He₂³⁺ at a bond length of 1 in a magnetic field of 6: a two-sided bound from Temple's inequality, and the terms that raise the lower bound

An electron moves around two fixed nuclei on the z axis: A, of charge 2, at z = −0.5, and B, of charge 2, at z = 0.5. Its distances are a from A, b from B and ρ from the axis. A magnetic field of strength 6 is parallel to z. In the symmetric gauge, and with spin left out, it adds 6²/8 times the squared distance from the axis. E is the lowest level with angular momentum 0 about the z axis. In atomic units, without the constant Coulomb energy between A and B,
  H = −∇²/2 + V, with V = −2/a − 2/b + 9ρ²/2.
The task is to bound E from both sides, without a basis set. Proved bounds are rounded outwards at each step, starting from unrounded values. The window and the final percentages come from the printed energies, and a number after “at most” is rounded up.

Use the prolate spheroidal coordinates λ = a + b and μ = a − b, and let p = λ² − μ², so that λ ≥ 1, −1 ≤ μ ≤ 1 and V = 9(1 − μ²)(λ² − 1)/8 − 8λ/p. The lowest state is unique and has no nodes, so it is a function of λ and μ that is even in μ. With Δ = ∇²,
  |∇λ|² = 4(λ² − 1)/p, |∇μ|² = 4(1 − μ²)/p, ∇λ·∇μ = 0, Δλ = 8λ/p, Δμ = −8μ/p.

Let E₁ be the next level among states of this form, or the start of their continuum if there is none. On these states (H − E)(H − E₁) ≥ 0, as no level lies between. For a trial state with mean ⟨H⟩ < E₁ and variance σ² = ⟨H²⟩ − ⟨H⟩², that gives
  ⟨H⟩ − σ²/(E₁ − ⟨H⟩) ≤ E ≤ ⟨H⟩ (Temple's inequality).
E₁ may be replaced by a proved lower bound that is still above ⟨H⟩, but not by a variational estimate, which is too high. So first bound E₁ from below.

Share the kinetic energy between K = −κ∇²/2 − 2/a − 2/b and L = −η²∇²/2 + 9ρ²/2, with κ + η² = 1.
Take K first. In every state of this symmetry ⟨1/a⟩ = ⟨1/b⟩, so both nuclei may be put at A. Dropping the condition on parity can then only lower each level. The result is hydrogen-like, with levels −8/(κn²), and among all states with this angular momentum about the axis there is one with n = 1 below those with n = 2. So its two lowest levels are at least K₀ = −8/κ and K₁ = −2/κ.
Now take L. This is an oscillator with frequencies 3η across the axis and 0 along it. Motion along the axis is free, so the spectrum is continuous from its lowest point. So its two lowest levels are at least L₀ = 3η and L₁ = 3η.
By Weyl's inequality, E₁ is at least K₁ + L₀ and at least K₀ + L₁. Scan η from 0 to 0.95 in steps of 0.05. Some of the results, including the best, are:
  η | K₁ + L₀ | K₀ + L₁
  0 | −2.00 | −8.00
  0.3 | −1.30 | −7.90
  0.6 | −1.33 | −10.70
  0.9 | −7.83 | −39.41
  0.45 | −1.16 | −8.69
The best is η = 0.45, which proves E₁ ≥ −1.16.

So use E₁ ≥ −1.16. Now take ψ = P exp(−S). For any function g,
  H(g exp(−S)) = (Wg + ∇S·∇g − Δg/2) exp(−S), with W = V + ΔS/2 − |∇S|²/2.
The variance is the mean square of Hψ/ψ − ⟨H⟩, the deviation of the local energy. Each round shows how much of it lies in a few regions, but chooses its term by scanning a fixed list of 16 terms for P and 4 for S, with S limited to three terms in all. A constant in a denominator is tried at two values, and the better is used. Terms are ranked by the lower bound that they give. The best term, one of the next four, the one with the lowest ⟨H⟩ and a few drawn at random are shortlisted and optimized more thoroughly, and the best of them is kept. A large variational calculation, which is no part of the proof, is done first to set the regions and the constants, to measure gains and to judge when to stop.
The tables below are only computed. Those of the shortlists use unrounded values, and leave out near-ties with the best. For each state that is kept, P is optimized again after S is rounded, and ⟨H⟩ and σ² are enclosed by quadrature with rigorous error bounds.

Start with S = 1.8λ and P = 1. The local energy is
  W = −6.48(λ² − 1)/p + 1.125(1 − μ²)(λ² − 1) − 0.8λ/p,
so its mean and variance follow from those of its terms, which are shown rounded:
  term | mean | covariances with the terms so far
  (λ² − 1)/p | 0.51570 | 0.06927
  (1 − μ²)(λ² − 1) | 0.8923 | 0.1571, 1.279
  λ/p | 0.92825 | −0.0406, −0.2727, 0.2901
Then ⟨H⟩ ≈ −3.080 and σ² ≤ 2.50. Temple's correction is at most 2.50/1.92 ≤ 1.31, which proves −4.40 ≤ E ≤ −3.08.

Round 1. Of four regions, which may overlap, those with the most variance are:
  region | probability | share of σ² | mean deviation there
  min(a, b) < 0.2 | 7% | 19% | −1.7
  λ < 1.06 | 10% | 15% | 1.5
  λ > 2.16 | 6% | 20% | 1.2
With S = αλ, some shortlisted terms for P have these values of ∇S·∇g − Δg/2:
  g = λ²μ²: (−4λ² + 4μ² − 8αλμ² + 8αλ³μ²)/p
  g = λμ⁴: (12λ(3μ⁴ − 2μ²) + 4αμ⁴(λ² − 1))/p
  g = μ⁴: 8(5μ⁴ − 3μ²)/p
With all the parameters optimized again for each shortlisted term:
  term | its coefficient | ⟨H⟩ | σ² | lower bound
  λμ² in S | −0.35 | −3.3112 | 0.726 | −3.648
  λ²μ² in P | 0.42 | −3.3087 | 0.778 | −3.671
  μ⁴ in S | −0.12 | −3.1429 | 1.93 | −4.115
  λμ⁴ in P | 0.18 | −3.2037 | 1.60 | −3.986
  μ⁴ in P | 0.14 | −3.1480 | 1.90 | −4.103
Keep λμ² in S. Rounded, S = 1.8λ − 0.35λμ² and P = 1.
Then ⟨H⟩ ≈ −3.3145 and σ² ≤ 0.723. Temple's correction is at most 0.723/2.15 ≤ 0.337, which proves −3.652 ≤ E ≤ −3.314.

Round 2. Of four regions, which may overlap, those with the most variance are:
  region | probability | share of σ² | mean deviation there
  min(a, b) < 0.2 | 9% | 13% | 0.5
  λ < 1.06 | 9% | 17% | 1.0
  λ > 2.16 | 9% | 59% | 1.2
With S = αλ + βλμ², some shortlisted terms for P have these values of ∇S·∇g − Δg/2:
  g = μ²: (4(3μ² − 1) + 16βλ(μ² − μ⁴))/p
  g = μ²/λ: (−4/λ + 4μ²/λ³ + 4αμ²/λ² + 12μ²/λ − 4αμ² + 4βμ⁴/λ² + 16βμ² − 20βμ⁴)/p
  g = λ: (4α(λ² − 1) − 4λ + 4βμ²(λ² − 1))/p
  g = λ(1 − μ²)(λ² − 1): (4(3λ − 5λ³ − λμ² + 3λ³μ²) + 4α(1 − 4λ² − μ² + 3λ⁴ + 4λ²μ² − 3λ⁴μ²) + 4β(μ² − μ⁴ − λ⁴μ² + λ⁴μ⁴))/p
With all the parameters optimized again for each shortlisted term:
  term | its coefficient | ⟨H⟩ | σ² | lower bound
  μ² in P | −0.20 | −3.3246 | 0.553 | −3.580
  1/(3 + λ + μ) + 1/(3 + λ − μ) in P | −1.2 | −3.3493 | 0.299 | −3.486
  μ⁴ in S | 0.085 | −3.3222 | 0.593 | −3.596
  μ²/λ in P | −0.12 | −3.3301 | 0.530 | −3.574
  λ in P | 5.3 | −3.3484 | 0.200 | −3.440
  λ(1 − μ²)(λ² − 1) in P | −0.017 | −3.3485 | 0.282 | −3.477
Keep λ in P, although 1/(3 + λ + μ) + 1/(3 + λ − μ) in P gives a lower ⟨H⟩. Rounded, S = 2.43λ − 0.35λμ² and P = 1 + 5λ.
Then ⟨H⟩ ≈ −3.34751 and σ² ≤ 0.203. Temple's correction is at most 0.203/2.18 ≤ 0.0932, which proves −3.4408 ≤ E ≤ −3.3475.

Round 3. Of four regions, which may overlap, those with the most variance are:
  region | probability | share of σ² | mean deviation there
  min(a, b) < 0.2 | 9% | 12% | 0.20
  λ > 2.16 | 7% | 60% | 0.1
  μ² < 0.01 | 9% | 12% | 0.26
With S = αλ + βλμ², some shortlisted terms for P have these values of ∇S·∇g − Δg/2:
  g = (1 − μ²)²(λ² − 1)²: (16αλ(1 − μ²)²(λ² − 1)² − 32λ²(1 − μ²)²(λ² − 1) − 32μ²(1 − μ²)(λ² − 1)² − 16βλμ²(1 − μ²)²(λ² − 1)²)/p
  g = λ³: (12(λ − 2λ³) + 12α(λ⁴ − λ²) + 12β(λ⁴μ² − λ²μ²))/p
  g = λ²: (4 − 8αλ − 12λ² + 8αλ³ − 8βλμ² + 8βλ³μ²)/p
With all the parameters optimized again for each shortlisted term:
  term | its coefficient | ⟨H⟩ | σ² | lower bound
  μ² in P | no gain (meaning under about 1% of what is left to gain)
  (1 − μ²)²(λ² − 1)² in P | −0.051 | −3.36201 | 0.0710 | −3.3943
  λ³ in P | 2.0 | −3.34898 | 0.133 | −3.4099
  μ²/λ in P | 0.12 | −3.34673 | 0.202 | −3.4389
  λ(1 − μ²)(λ² − 1) in P | −0.096 | −3.36290 | 0.0841 | −3.4011
  λ² in P | 1.6 | −3.34901 | 0.139 | −3.4124
Keep (1 − μ²)²(λ² − 1)² in P, although λ(1 − μ²)(λ² − 1) in P gives a lower ⟨H⟩. Rounded, S = 2.3λ − 0.36λμ² and P = 1 + 2.3λ − 0.05(1 − μ²)²(λ² − 1)².
Then ⟨H⟩ ≈ −3.36214 and σ² ≤ 0.0712. Temple's correction is at most 0.0712/2.20 ≤ 0.0324, which proves −3.3946 ≤ E ≤ −3.3621.

Round 4. Of four regions, which may overlap, those with the most variance are:
  region | probability | share of σ² | mean deviation there
  min(a, b) < 0.2 | 9% | 22% | 0.08
  λ < 1.06 | 8% | 11% | 0.04
  λ > 2.16 | 7% | 43% | 0.04
With S = αλ + βλμ², some shortlisted terms for P have these values of ∇S·∇g − Δg/2:
  g = λμ⁴: (12(3λμ⁴ − 2λμ²) + 4α(λ²μ⁴ − μ⁴) + 4β(8λ²μ⁴ − μ⁶ − 7λ²μ⁶))/p
With all the parameters optimized again for each shortlisted term:
  term | its coefficient | ⟨H⟩ | σ² | lower bound
  μ² in S | no gain
  λμ⁴ in P | −0.074 | −3.36348 | 0.0599 | −3.3907
  λ(1 − μ²)(λ² − 1) in P | no gain
  λ² in P | 1.1 | −3.36375 | 0.0431 | −3.3833
  λ³ in P | 1.3 | −3.36296 | 0.0567 | −3.3887
Keep λ² in P. Rounded, S = 2.7λ − 0.35λμ² and P = 1 − 0.04λ − 0.078(1 − μ²)²(λ² − 1)² + 1.1λ².
Then ⟨H⟩ ≈ −3.36295 and σ² ≤ 0.0460. Temple's correction is at most 0.0460/2.20 ≤ 0.0210, which proves −3.3840 ≤ E ≤ −3.3629.

Round 5. Of four regions, which may overlap, those with the most variance are:
  region | probability | share of σ² | mean deviation there
  λ < 1.06 | 9% | 21% | 0.23
  λ > 2.16 | 7% | 36% | −0.15
  μ² < 0.01 | 9% | 12% | 0.16
With S = αλ + βλμ², some shortlisted terms for P have these values of ∇S·∇g − Δg/2:
  g = λ²μ²: (4(μ² − λ²) + 8α(λ³μ² − λμ²) + 8β(2λ³μ² − λμ⁴ − λ³μ⁴))/p
  g = (1 − μ²)(λ² − 1): (8(μ² − λ²) − 8α(λ − λ³ − λμ² + λ³μ²) + 8β(λμ² − λ³μ² − λμ⁴ + λ³μ⁴))/p
With all the parameters optimized again for each shortlisted term:
  term | its coefficient | ⟨H⟩ | σ² | lower bound
  λ²μ² in P | −0.60 | −3.36483 | 0.0241 | −3.3758
  (1 − μ²)(λ² − 1) in P | 0.089 | −3.36321 | 0.0367 | −3.3799
  λ³ in P | no gain
  μ² in P | 0.074 | −3.36289 | 0.0395 | −3.3808
Keep λ²μ² in P. Rounded, S = 2.6λ − 0.6λμ² and P = 1 + 0.9λ − 0.08(1 − μ²)²(λ² − 1)² + 0.94λ² − 0.58λ²μ².
Then ⟨H⟩ ≈ −3.36481 and σ² ≤ 0.0248. Temple's correction is at most 0.0248/2.20 ≤ 0.0113, which proves −3.3762 ≤ E ≤ −3.3648.

Round 6. Of four regions, which may overlap, those with the most variance are:
  region | probability | share of σ² | mean deviation there
  λ < 1.06 | 8% | 13% | 0.09
  λ > 2.16 | 8% | 58% | 0.16
  μ² < 0.01 | 8% | 8% | 0.04
With all the parameters optimized again for each shortlisted term:
  term | its coefficient | ⟨H⟩ | σ² | lower bound
  μ²/λ in P | 0.11 | −3.36546 | 0.0150 | −3.3723
  λμ⁴ in P | 0.040 | −3.36495 | 0.0225 | −3.3751
  μ² in P | 0.15 | −3.36549 | 0.0143 | −3.3720
  μ² in S | −0.12 | −3.36540 | 0.0133 | −3.3714
  λ(1 − μ²)(λ² − 1) in P | 0.11 | −3.36510 | 0.0185 | −3.3735
Keep μ² in S, although μ² in P gives a lower ⟨H⟩. Rounded, S = 2.72λ − 0.51λμ² − 0.12μ² and P = 1 + 0.3λ − 0.09(1 − μ²)²(λ² − 1)² + 1.37λ² − 0.59λ²μ².
Then ⟨H⟩ ≈ −3.365309 and σ² ≤ 0.0138. Temple's correction is at most 0.0138/2.20 ≤ 0.00628, which proves −3.37159 ≤ E ≤ −3.36530.

Round 7. Of four regions, which may overlap, those with the most variance are:
  region | probability | share of σ² | mean deviation there
  λ < 1.06 | 8% | 2% | 0.021
  λ > 2.16 | 7% | 75% | −0.02
  μ² < 0.01 | 8% | 4% | 0.043
With S = αλ + βλμ² + γμ², some shortlisted terms for P have these values of ∇S·∇g − Δg/2:
  g = λ(1 − μ²)(λ² − 1): (4(3λ − 5λ³ − λμ² + 3λ³μ²) + 4α(1 − 4λ² − μ² + 3λ⁴ + 4λ²μ² − 3λ⁴μ²) + 4β(μ² − μ⁴ − λ⁴μ² + λ⁴μ⁴) + 16γ(λμ² − λ³μ² − λμ⁴ + λ³μ⁴))/p
  g = μ⁴: (8(5μ⁴ − 3μ²) + 32γ(μ⁴ − μ⁶) + 32βλ(μ⁴ − μ⁶))/p
  g = 1/(1 + λ): (−4α(λ² − 1)/(1 + λ)² + 4λ/(1 + λ)² − 4βμ²(λ² − 1)/(1 + λ)² − 4(λ² − 1)/(1 + λ)³)/p
  g = μ²: (4(3μ² − 1) + 16γ(μ² − μ⁴) + 16βλ(μ² − μ⁴))/p
With all the parameters optimized again for each shortlisted term:
  term | its coefficient | ⟨H⟩ | σ² | lower bound
  λ(1 − μ²)(λ² − 1) in P | −0.15 | −3.36577 | 0.0102 | −3.3704
  1/(1 + λ + μ) + 1/(1 + λ − μ) in P | no gain
  μ⁴ in P | no gain
  1/(1 + λ) in P | −0.82 | −3.36542 | 0.0130 | −3.3713
  μ² in P | no gain
Keep λ(1 − μ²)(λ² − 1) in P. Rounded, S = 2.6λ − 0.43λμ² − 0.24μ² and P = 1 + 0.3λ − 0.064(1 − μ²)²(λ² − 1)² + 1.37λ² − 0.66λ²μ² − 0.15λ(1 − μ²)(λ² − 1).
Then ⟨H⟩ ≈ −3.365758 and σ² ≤ 0.0104. Temple's correction is at most 0.0104/2.20 ≤ 0.00473, which proves −3.37049 ≤ E ≤ −3.36575.

Round 8. Of four regions, which may overlap, those with the most variance are:
  region | probability | share of σ² | mean deviation there
  min(a, b) < 0.2 | 9% | 7% | 0.041
  λ > 2.16 | 7% | 73% | −0.01
  μ² < 0.01 | 8% | 7% | 0.031
With S = αλ + βλμ² + γμ², some shortlisted terms for P have these values of ∇S·∇g − Δg/2:
  g = μ⁶: (12(7μ⁶ − 5μ⁴) + 48γ(μ⁶ − μ⁸) + 48βλ(μ⁶ − μ⁸))/p
  g = λμ²: (4(2λμ² − λ) + 4α(λ²μ² − μ²) + 4β(4λ²μ² − μ⁴ − 3λ²μ⁴) + 16γ(λμ² − λμ⁴))/p
  g = λ³: (12(λ − 2λ³) + 12α(λ⁴ − λ²) + 12β(λ⁴μ² − λ²μ²))/p
With all the parameters optimized again for each shortlisted term:
  term | its coefficient | ⟨H⟩ | σ² | lower bound
  μ⁶ in P | 0.042 | −3.366127 | 0.00684 | −3.36923
  λμ² in P | 0.97 | −3.366297 | 0.00427 | −3.36823
  μ² in P | 0.99 | −3.366113 | 0.00656 | −3.36908
  λ³ in P | no gain
  μ⁴ in P | 0.080 | −3.366145 | 0.00710 | −3.36936
Keep λμ² in P. Rounded, S = 2.56λ − 0.66λμ² + 0.03μ² and P = 1 − 0.3λ − 0.01(1 − μ²)²(λ² − 1)² + 1.71λ² − 1.49λ²μ² − 0.38λ(1 − μ²)(λ² − 1) + 0.955λμ².
Then ⟨H⟩ ≈ −3.366275 and σ² ≤ 0.00443. Temple's correction is at most 0.00443/2.20 ≤ 0.00202, which proves −3.36830 ≤ E ≤ −3.36627.
Only eight rounds were planned, so stop here.

The window is 0.0020 wide, at most 3.2×10⁻⁴ of the binding energy below the continuum at 3. The large variational calculation gives E ≈ −3.36646 and E₁ ≤ 1.02 (computed). So 91% of the window lies below E, and a better bound on E₁ could cut Temple's correction by at most 50%.